The best order of 7 unequal parallel dipoles in a linear harmonic trap

7 classical particles move on the x axis: 3 of kind A (moment q = 1, trap energy x²), 3 of kind B (moment q = 3, trap energy 0.5x²) and 1 of kind C (moment q = 4, trap energy 2x²). A pair at distance r adds qq′/r³. Find the order in the ground state, and enclose its energy E₀.

Bounds, including the cost of other orders, are rounded outwards (lower ones down, upper ones up), and the closest rival's energy down and its slack up. Percentages come from the printed bounds.

Clusters first. Write each trap energy as kx²/2. The k total 13, so Lagrange's identity bounds the trap energy below by Σ_pairs kk′r²/26, and each pair can be minimized alone.
pair | number | energy | best r | minimum
AA | 3 | (2/13)r² + 1/r³ | 1.577 | 0.6376
AB | 9 | (1/13)r² + 3/r³ | 2.256 | 0.6528
AC | 3 | (4/13)r² + 4/r³ | 1.811 | 1.6826
BB | 3 | (1/26)r² + 9/r³ | 3.229 | 0.6683
BC | 3 | (2/13)r² + 12/r³ | 2.592 | 1.7227
So E₀ ≥ 20.00. The sum of a triple's three such pair energies has the minimum (certified as below) AAA 2.526 (×1), AAB 2.301 (×9), AAC 5.114 (×3), BAB 2.120 (×9), BAC 4.604 (×9), BBB 2.647 (×1), BCB 4.476 (×3). Each pair lies in 5 triples, and dividing the total by 5 gives E₀ ≥ 23.03. The 35 clusters of 4, divided by 10, give 26.40. The 21 clusters of 5, divided by 10, give 29.87.

In a fixed order each pair energy is convex in x′ − x, so it lies above its tangent at trial positions, a constant force 3qq′/r⁴. The particles then decouple. With G the net force on one from the others, minimizing kx²/2 − Gx gives E ≥ E_trial − Σ (kx − G)²/(2k) for that whole order. Take BACAABB at −3.271, −1.874, −0.681, 0.422, 1.238, 2.392, 4.031. For each later particle, a row gives the distance, the pair energy and the force on that particle.
B₁ | 1.397, 1.100353, 2.363 | 2.59, 0.690688, 0.8 | 3.693, 0.059564, 0.0484 | 4.509, 0.032725, 0.0218 | 5.663, 0.049557, 0.0263 | 7.302, 0.023116, 0.0095
A₂ | 1.193, 2.355801, 5.9241 | 2.296, 0.08262, 0.108 | 3.112, 0.03318, 0.032 | 4.266, 0.038642, 0.0272 | 5.905, 0.01457, 0.0074
C₃ | 1.103, 2.980804, 8.1074 | 1.919, 0.566024, 0.8849 | 3.073, 0.413517, 0.4037 | 4.712, 0.114701, 0.073
A₄ | 0.816, 1.840473, 6.7664 | 1.97, 0.392394, 0.5976 | 3.609, 0.063821, 0.0531
A₅ | 1.154, 1.952108, 5.0748 | 2.793, 0.137692, 0.1479
B₆ | 1.639, 2.044117, 3.7415
particle | G | kx | slack
B₁ | −3.269 | −3.271 | 2.0×10⁻⁶
A₂ | −3.7357 | −3.748 | 3.8×10⁻⁵
C₃ | −2.7449 | −2.724 | 5.5×10⁻⁵
A₄ | 0.8467 | 0.844 | 1.8×10⁻⁶
A₅ | 2.4824 | 2.476 | 1.0×10⁻⁵
B₆ | 2.3881 | 2.392 | 7.6×10⁻⁶
B₇ | 4.0324 | 4.031 | 9.8×10⁻⁷
The rows' pair energies sum to 1.956003 + 2.524813 + 4.075046 + 2.296688 + 2.0898 + 2.044117, and the trap adds 22.485159. The minimum for BACAABB is therefore in [37.47151, 37.47163].

trial for BACAABB | lower | upper | gap/E₀
equal spacing 1.2 from −3.3, matched to the equilibrium | −81 | 42 | 328%
equilibrium rounded to 0.1 | 36.1 | 37.6 | 4.0%
equilibrium rounded to 0.01 | 37.443 | 37.473 | 0.080%
equilibrium rounded to 0.001 | 37.47151 | 37.47163 | 0.00032%
Measured from the final upper bound, the cluster bounds leave 47%, 39%, 30% and 20%.

The closest rival, BAACABB, taken at −3.269, −1.9, −1.04, 0.075, 1.214, 2.389, 4.031, has the unbalanced forces −0.004, 0.023, −0.03, 0.008, 0.008, −0.008, 0.004, so it can't go below its energy less its slack, 37.4981 − 0.0005 = 37.4976. Certifying all 70 orders (up to reflection) at their equilibria, in interval arithmetic, took 0.1 s. The table has the lowest 14 and the highest two.
rank | order | spacings | E, at least
1 | BACAABB | 1.40, 1.19, 1.10, 0.82, 1.15, 1.64 | 37.47162
2 | BAACABB | 1.37, 0.86, 1.12, 1.14, 1.17, 1.64 | 37.4981
3 | BBAAACB | 1.64, 1.15, 0.81, 0.79, 1.12, 1.85 | 37.765
4 | BAAACBB | 1.36, 0.85, 0.80, 1.10, 1.58, 1.65 | 37.955
5 | BABACAB | 1.34, 1.05, 1.04, 1.10, 1.18, 1.39 | 41.00
6 | BABAACB | 1.34, 1.05, 1.03, 0.78, 1.11, 1.84 | 41.21
7 | BAACBAB | 1.36, 0.85, 1.10, 1.41, 1.06, 1.35 | 41.44
8 | BAABACB | 1.34, 0.83, 0.99, 1.00, 1.11, 1.83 | 42.89
9 | BAABCAB | 1.34, 0.83, 0.99, 1.36, 1.17, 1.38 | 43.12
10 | ABACABB | 1.11, 1.09, 1.11, 1.13, 1.17, 1.63 | 43.25
11 | BAAABCB | 1.34, 0.83, 0.78, 0.99, 1.38, 1.81 | 43.41
12 | ABCAABB | 1.11, 1.48, 1.09, 0.81, 1.15, 1.63 | 43.60
13 | ABAACBB | 1.11, 1.08, 0.79, 1.09, 1.57, 1.64 | 43.63
14 | BBBAAAC | 1.59, 1.41, 1.04, 0.77, 0.78, 1.14 | 44.74
69 | AAABBBC | 0.85, 0.76, 0.93, 1.20, 1.22, 1.33 | 65.54
70 | AABBBCA | 0.84, 0.95, 1.21, 1.21, 1.30, 1.19 | 65.67
The first equilibrium's energy is at most 37.47163. So 37.47162 ≤ E₀ ≤ 37.47163, and the ground state is BACAABB. Any inequivalent order costs at least 0.026 more, about 0.069% of E₀.